A donor and its image at an impenetrable interface

Let r₁ and r₂ be the distances from z = −0.5 and z = 0.5 on the axis. An electron is kept to z > 0, with ψ = 0 on the boundary and H = −½∇² + 0.25/r₁ − 1/r₂ (its own image is neglected), in effective atomic units. Enclose E, the lowest level with L_z = 0, in the 3D continuum.

Bounds are rounded outwards (lower ones down, upper ones up), as are the least and greatest ratios before they are added. Gaps come from the printed numbers.

Removing the wall and the repulsion gives E ≥ −1/2.

With ξ, η = (r₁ ± r₂) and ψ = f(ξ)g(η), 2r₁r₂(H − ε)ψ/ψ = α(ξ) + β(η), where
  αf = (1 − ξ²)f″ − 2ξf′ − (½εξ² + 0.75ξ)f,
  βg = (η² − 1)g″ + 2ηg′ + (½εη² − 1.25η)g.
For positive f and g that vanish at the wall, min α + min β ≥ 0 proves E ≥ ε, and max α + max β ≤ 0 proves E ≤ ε, since (H − ε)ψ/ψ then has one sign (Barta). Write ε = −p²/0.5. Put t = (ξ − 1)/(ξ + 1) in f and η = 1 − t in g, with derivatives in t from now on. The form f = e^(−pξ)(ξ + 1)^σ u(t), with σ = 0.375/p − 1, keeps α bounded. When a quotient's numerator and denominator are expanded in t^j(1 − t)^(n − j), it is a weighted mean of the ratios of their coefficients.

At p = 0.236:
  3481αu = −(3481t − 6962t² + 3481t³)u″ − (3481 − 6147.564t − 619.5t²)u′ − (2824.090224 + 1207.5625t)u,
  u = 5 + t,
  α = (−17601.45112 − 2714.338724t − 588.0625t²)/[3481(5 + t)],
  with ratios −17601.45112/17405 ≈ −1.0113, −37917.240964/38291 ≈ −0.9902, −20903.852344/20886 ≈ −1.0009.
  βg = −(2t − t²)g″ − (2 − 2t)g′ − (1.305696 − 1.361392t + 0.055696t²)g, and a finite β needs g″(1) = 0,
  g = (1 − t)(74 − 12t + 4t² + t³ − t⁴ + t⁵) = 74 − 86t + 16t² − 3t³ − 2t⁴ + 2t⁵ − t⁶,
  β = (75.378496 − 11.58864t − 3.680992t² + 54.808224t³ − 87.555696t⁴ + 39.277216t⁵ + 1.417088t⁶ − 0.055696t⁷)/(74 − 12t + 4t² + t³ − t⁴ + t⁵),
  with ratios 75.378496/74 ≈ 1.0186, 516.060832/506 ≈ 1.0199, 1509.735584/1486 ≈ 1.0160, 2500.821024/2431 ≈ 1.0287, 2501.34184/2393 ≈ 1.0453, 1477.768368/1418 ≈ 1.0421, 476.25/469 ≈ 1.0155, 68/67 ≈ 1.0149.
Since −1.012 + 1.014 > 0, E ≥ −0.11140.

At p = 0.233:
  54289αu = −(54289t − 108578t² + 54289t³)u″ − (54289 − 93003.348t − 11883t²)u′ − (45556.780479 + 20164t)u,
  u = 109 + 22t + t²,
  α = (−6160047.072211 − 1371207.514538t + 175423.915521t² − 104976t³)/[54289(109 + 22t + t²)],
  with ratios −6160047.072211/5917501 ≈ −1.0410, −19851348.731171/18946861 ≈ −1.0477, −21047132.330188/20195508 ≈ −1.0422, −7460806.671228/7166148 ≈ −1.0411.
  βg = −(2t − t²)g″ − (2 − 2t)g′ − (1.304289 − 1.358578t + 0.054289t²)g,
  g = (1 − t)(41 − 7t + 3t² − t³ + t⁴) = 41 − 48t + 10t² − 4t³ + 2t⁴ − t⁵,
  β = (42.524151 − 15.168279t + 36.351238t² − 54.239954t³ + 27.174266t⁴ + 1.412867t⁵ − 0.054289t⁶)/(41 − 7t + 3t² − t³ + t⁴),
  with ratios 42.524151/41 ≈ 1.0372, 239.976627/239 ≈ 1.0041, 598.372108/583 ≈ 1.0264, 789.965228/761 ≈ 1.0381, 568.741307/561 ≈ 1.0138, 217.75/222 ≈ 0.9809, 38/37 ≈ 1.0270.
Since −1.040 + 1.039 < 0, E ≤ −0.10857.

Polynomials fitted to flatten α and β do better, and are checked exactly. Numerical solutions guide the fits and each ε. The ranges are taken at ε ≈ E, and gaps are relative to the free level's binding 1/2 for charge 1.
degree | range of α | range of β | lower | upper | relative gap | seconds
2 | 8.4e-4 | 1.3 | −0.137 | −0.054 | 0.17 | 0.1
3 | 1.3e-4 | 0.29 | −0.120 | −0.098 | 0.044 | 0.1
4 | 3.1e-5 | 0.078 | −0.1123 | −0.1071 | 0.010 | 0.1
6 | 2.1e-6 | 0.0031 | −0.10994 | −0.10972 | 4.4e-4 | 0.1
8 | 2.2e-7 | 1.2e-4 | −0.1098362 | −0.1098283 | 1.6e-5 | 0.1
11 | 1.0e-8 | 7.9e-7 | −0.109832355 | −0.109832301 | 1.1e-7 | 0.2
α and β approach the separation constants −1.023 and 1.023 (uncertified).

Varying the nucleus's z:
nucleus's z | lower | upper
0.35 | −0.09250 | −0.09249
0.45 | −0.10322 | −0.10321
0.5 | −0.10984 | −0.10983
0.7 | −0.14686 | −0.14685